The zero-point energy of springs on an open ladder of three rungs

Each site has a position x and a momentum p = −i∂/∂x. Enclose the lowest eigenvalue E₀ of
  (a) 2H = Σ pᵢ² + 2x₁² + 2x₂² + 4x₃² + 4x₄² + 2x₅² + 2x₆² + 3(x₁ − x₂)² + 3(x₁ − x₃)² + 3(x₂ − x₄)² + (x₃ − x₄)² + 3(x₃ − x₅)² + 3(x₄ − x₆)² + 3(x₅ − x₆)²
  (b) 2H = Σ pᵢ² + x₁² + x₂² + 4x₃² + 4x₄² + x₅² + 4x₆² + 2(x₁ − x₂)² + (x₁ − x₃)² + 2(x₂ − x₄)² + 3(x₃ − x₄)² + 2(x₃ − x₅)² + 3(x₄ − x₆)² + 3(x₅ − x₆)²

Bounds are rounded outwards (lower ones down, upper ones up), and the rounded matrix W has its diagonal lowered where the proof needs it. Percentages come from the rounded numbers as printed.

(a) The potential is xᵀKx/2, with K = [[8, −3, −3, 0, 0, 0], [−3, 8, 0, −3, 0, 0], [−3, 0, 11, −1, −3, 0], [0, −3, −1, 11, 0, −3], [0, 0, −3, 0, 8, −3], [0, 0, 0, −3, −3, 8]]. Dropping the springs gives E₀ ≥ 2 + 2√2 ≥ 4.8284, and a product of Gaussians gives E₀ ≤ ½Σ√Kᵢᵢ = 4√2 + √11 ≤ 8.9735. The exact answer is ½ tr √K, so let W be a rounded, symmetric √K. With A = ∇ + Wx and R = K − W², 2H = A†·A + ΣWᵢᵢ + xᵀRx. If R is diagonally dominant then R ⪰ 0, and ½ tr W is a lower bound. The energy of the state exp(−xᵀWx/2) exceeds that by ¼ tr(RW⁻¹), which is at most (tr R)/(4w) if W ⪰ w > 0.

Keeping only the diagonal and the bonds, take W = [[2.5, −0.6, −0.5, 0, 0, 0], [−0.6, 2.5, 0, −0.5, 0, 0], [−0.5, 0, 2.9, −0.2, −0.5, 0], [0, −0.5, −0.2, 2.9, 0, −0.5], [0, 0, −0.5, 0, 2.5, −0.6], [0, 0, 0, −0.5, −0.6, 2.5]].
Then R = [[1.14, 0, −0.3, −0.4, −0.25, 0], [0, 1.14, −0.4, −0.3, 0, −0.25], [−0.3, −0.4, 2.05, 0.16, −0.3, −0.4], [−0.4, −0.3, 0.16, 2.05, −0.4, −0.3], [−0.25, 0, −0.3, −0.4, 1.14, 0], [0, −0.25, −0.4, −0.3, 0, 1.14]], whose diagonal dominates by 0.19, 0.19, 0.49, 0.49, 0.19, 0.19. So E₀ ≥ 7.9. Gershgorin's discs give w = 1.4, and E₀ ≤ 7.9 + 8.66/(4·1.4) = 529/56 ≤ 9.4465, which does not improve on the earlier upper bound.

Take W = [[2.6, −0.55, −0.5, −0.05, −0.05, 0], [−0.55, 2.6, −0.05, −0.5, 0, −0.05], [−0.5, −0.05, 3.1, −0.2, −0.5, −0.05], [−0.05, −0.5, −0.2, 3.1, −0.05, −0.5], [−0.05, 0, −0.5, −0.05, 2.6, −0.55], [0, −0.05, −0.05, −0.5, −0.55, 2.6]].
Then R = [[0.6825, −0.19, −0.2125, −0.0925, 0.0075, −0.105], [−0.19, 0.6825, −0.0925, −0.2125, −0.105, 0.0075], [−0.2125, −0.0925, 0.845, 0.14, −0.2125, −0.0925], [−0.0925, −0.2125, 0.14, 0.845, −0.0925, −0.2125], [0.0075, −0.105, −0.2125, −0.0925, 0.6825, −0.19], [−0.105, 0.0075, −0.0925, −0.2125, −0.19, 0.6825]], whose diagonal dominates by 0.075, 0.075, 0.095, 0.095, 0.075, 0.075. So E₀ ≥ 8.3. Gershgorin's discs give w = 1.45, and E₀ ≤ 8.3 + 4.42/(4·1.45) = 1314/145 ≤ 9.0621, which does not improve on the earlier upper bound.

Hence 8.3 ≤ E₀ ≤ 8.9735, a gap of 16% of the upper bound on what the springs add (8.9735 − 4.8284 = 4.1451). Numerically (uncertified) E₀ ≈ 8.6711, so the lower bound has 55% of the slack.

(b) Now K = [[4, −2, −1, 0, 0, 0], [−2, 5, 0, −2, 0, 0], [−1, 0, 10, −3, −2, 0], [0, −2, −3, 12, 0, −3], [0, 0, −2, 0, 6, −3], [0, 0, 0, −3, −3, 10]]. Without springs, E₀ ≥ 9/2 = 4.5, and a product of Gaussians gives E₀ ≤ ½Σ√Kᵢᵢ = 1 + √3 + √5/2 + √6/2 + √10 ≤ 8.2372.

Keeping only the diagonal and the bonds, take W = [[1.7, −0.5, −0.2, 0, 0, 0], [−0.5, 1.9, 0, −0.4, 0, 0], [−0.2, 0, 2.9, −0.5, −0.4, 0], [0, −0.4, −0.5, 3.2, 0, −0.5], [0, 0, −0.4, 0, 2.1, −0.6], [0, 0, 0, −0.5, −0.6, 2.9]].
Then R = [[0.82, −0.2, −0.08, −0.3, −0.08, 0], [−0.2, 0.98, −0.3, 0.04, 0, −0.2], [−0.08, −0.3, 1.14, 0.05, 0, −0.49], [−0.3, 0.04, 0.05, 1.1, −0.5, 0.05], [−0.08, 0, 0, −0.5, 1.07, 0], [0, −0.2, −0.49, 0.05, 0, 0.98]], whose diagonal dominates by 0.16, 0.24, 0.22, 0.16, 0.49, 0.24. So E₀ ≥ 7.35. Gershgorin's discs give w = 1, and E₀ ≤ 7.35 + 6.09/(4·1) = 8.8725, which does not improve on the earlier upper bound.

Take W = [[1.88, −0.5, −0.22, −0.06, −0.02, −0.02], [−0.5, 2.12, −0.06, −0.38, −0.02, −0.04], [−0.22, −0.06, 3.06, −0.48, −0.38, −0.08], [−0.06, −0.38, −0.48, 3.36, −0.08, −0.48], [−0.02, −0.02, −0.38, −0.08, 2.32, −0.56], [−0.02, −0.04, −0.08, −0.48, −0.56, 3.04]].
Then R = [[0.1628, −0.0372, 0.0188, 0.0076, −0.0256, 0.0208], [−0.0372, 0.1056, 0.0076, 0.0028, 0.0032, −0.002], [0.0188, 0.0076, 0.2032, −0.0232, −0.0444, 0.038], [0.0076, 0.0028, −0.0232, 0.0952, −0.0056, −0.0276], [−0.0256, 0.0032, −0.0444, −0.0056, 0.1524, −0.0684], [0.0208, −0.002, 0.038, −0.0276, −0.0684, 0.206]], whose diagonal dominates by 0.0528, 0.0528, 0.0712, 0.0284, 0.0052, 0.0492. So E₀ ≥ 7.89. Gershgorin's discs give w = 1.06, and E₀ ≤ 7.89 + 0.9252/(4·1.06) ≤ 8.1083.

Hence 7.89 ≤ E₀ ≤ 8.1083, a gap of 6.0% of the upper bound on what the springs add (8.1083 − 4.5 = 3.6083). Numerically E₀ ≈ 7.9805, so the upper bound has 59% of the slack.